Ground state of 24 particles with the Riesz repulsion 1/r² in a 2D quartic trap

24 identical classical particles move in 2 dimensions, each with the energy U = ρ⁴/4 at distance ρ from the centre. Each of the 276 pairs adds v = 1/r², with r the straight-line distance. Enclose the lowest energy E₀ over all configurations.

Bounds are rounded outwards (lower ones down, upper ones up). Gaps come from the printed bounds.

The tangent in r² at r = 2.16 gives v ≥ 0.42866 − 0.04594r² (rounded outwards). As Σ_pairs r² ≤ 24 Σρ², each particle is left with U − 1.10256ρ² ≥ −1.2157, and E₀ ≥ 89.1. A regular 24-gon at ρ = 1.91 has the distances 0.499, 0.989, 1.462, 1.91, 2.325, 2.701, 3.031, 3.308, 3.529, 3.69, 3.787, 3.82. Unrounded, they give v = 4.022, 1.023, 0.4679, 0.2741, 0.1849, 0.1371, 0.1089, 0.09137, 0.08029, 0.07345, 0.06972, 0.06853, with U = 3.32716, so E₀ ≤ 237.5.

The best of 600 numerical descents (2 mirror lines), with its particles grouped by ρ, and with distances and energies from the unrounded positions:
particles | ρ | azimuths φ (°) | nearest r | ΣU | Σv within
2 | 0.4 | 103 283 | 0.8 | 0.01 | 1.56
8 | 1.05 to 1.24 | 13 57 103 148 193 237 283 328 | 0.8 to 0.85 | 3.65 | 15.68
14 | 1.92 to 2.05 | 0 26 51 77 103 129 155 180 206 231 257 283 309 335 | 0.8 to 0.89 | 52.22 | 29.39
Pairs between rows add 13.20 (1 with 2), 7.56 (1 with 3), 44.36 (2 with 3). The total, verified and rounded up, gives E₀ ≤ 167.63.

Let K(x, x′) = Σ_m K_m(ρ, ρ′) cos m(φ − φ′). If each K_m is a positive semidefinite form in a few functions of ρ, then Σ_ij K, with i = j included, is a sum of squares. Subtracting it and sharing the one-body terms among the pairs gives E₀ ≥ 276 min [v − 2K(x, x′) + W(x) + W(x′)] with W = [U − K(x, x)]/23. With functions adapted to the trial configuration above, a semidefinite program picks K at sampled positions, and the minimum is then bounded rigorously on small cells, and far out by the growth of U. Its dual, the relaxed optimum, is a pair distribution that no configuration need have. The table gives its (uncertified) particle count and mean ρ in zones cut midway between the rows above. Gaps are relative to 24a|v′(a)| = 66.7, with a = 0.848 the median nearest distance.
functions for m = 0, 1, … | relaxed optimum | lower bound | gap | seconds
4 2 1 1 1 | 0.43 at 0.59, 16.35 at 1.27, 7.22 at 1.93 | 135.3 | 48% | 6.4
5 3 2 2 2 1 1 | 3.26 at 0.62, 4.15 at 1.18, 16.59 at 1.82 | 153.0 | 22% | 6.5
6 5 4 3 3 3 2 2 1 1 1 | 1.09 at 0.21, 8.52 at 1.09, 14.39 at 1.93 | 165.01 | 3.9% | 6.5
8 6 6 5 5 5 4 4 3 3 2 2 2 1 1 1 1 | 2.31 at 0.46, 7.89 at 1.18, 13.8 at 1.97 | 167.27 | 0.54% | 19
10 9 8 8 7 7 6 6 6 5 5 4 4 4 3 3 2 2 2 1 1 1 1 | 2 at 0.4, 8.09 at 1.16, 13.91 at 1.97 | 167.43 | 0.30% | 43

A harmonic costs nothing on a thin ring where its own sum vanishes. On the trial's largest row, the unrounded angles give Σ_ij cos m(φ − φ′) = 0, 0.02, 0, 0.002, 0, 0.02, 0, 0.05, 0, 0.004, 0, 0.57, 0, 194.19 for m = 1 to 14. Most of the best kernel's gap of 0.20 is lost in passing from sampled positions to whole cells.

The number n of particles with ρ < 1.5625 is 10 in the trial and 10.09 in the best kernel's relaxed optimum. Once n is fixed, pairs with two, one or no particles there can have separate minima. For n = 10 a new kernel gives 45 × 0.60503 + 140 × 0.60601 + 91 × 0.60867 ≥ 167.45. One more kernel is made for n = 0 to 9 together and one for n = 11 to 24 together (142 s in all), and each n takes the best bound from any kernel, the earlier ones included:
n | E, at least
0 to 7 | 168.23
8 | 167.94
9 | 167.65
10 | 167.45
11 | 167.57
12 | 167.76
13 to 24 | 167.94
Bounds above 167.63 rule out all but n = 10 and 11 for a ground state. In all, 167.45 ≤ E₀ ≤ 167.63, a gap of 0.27% against the tangent's 118%.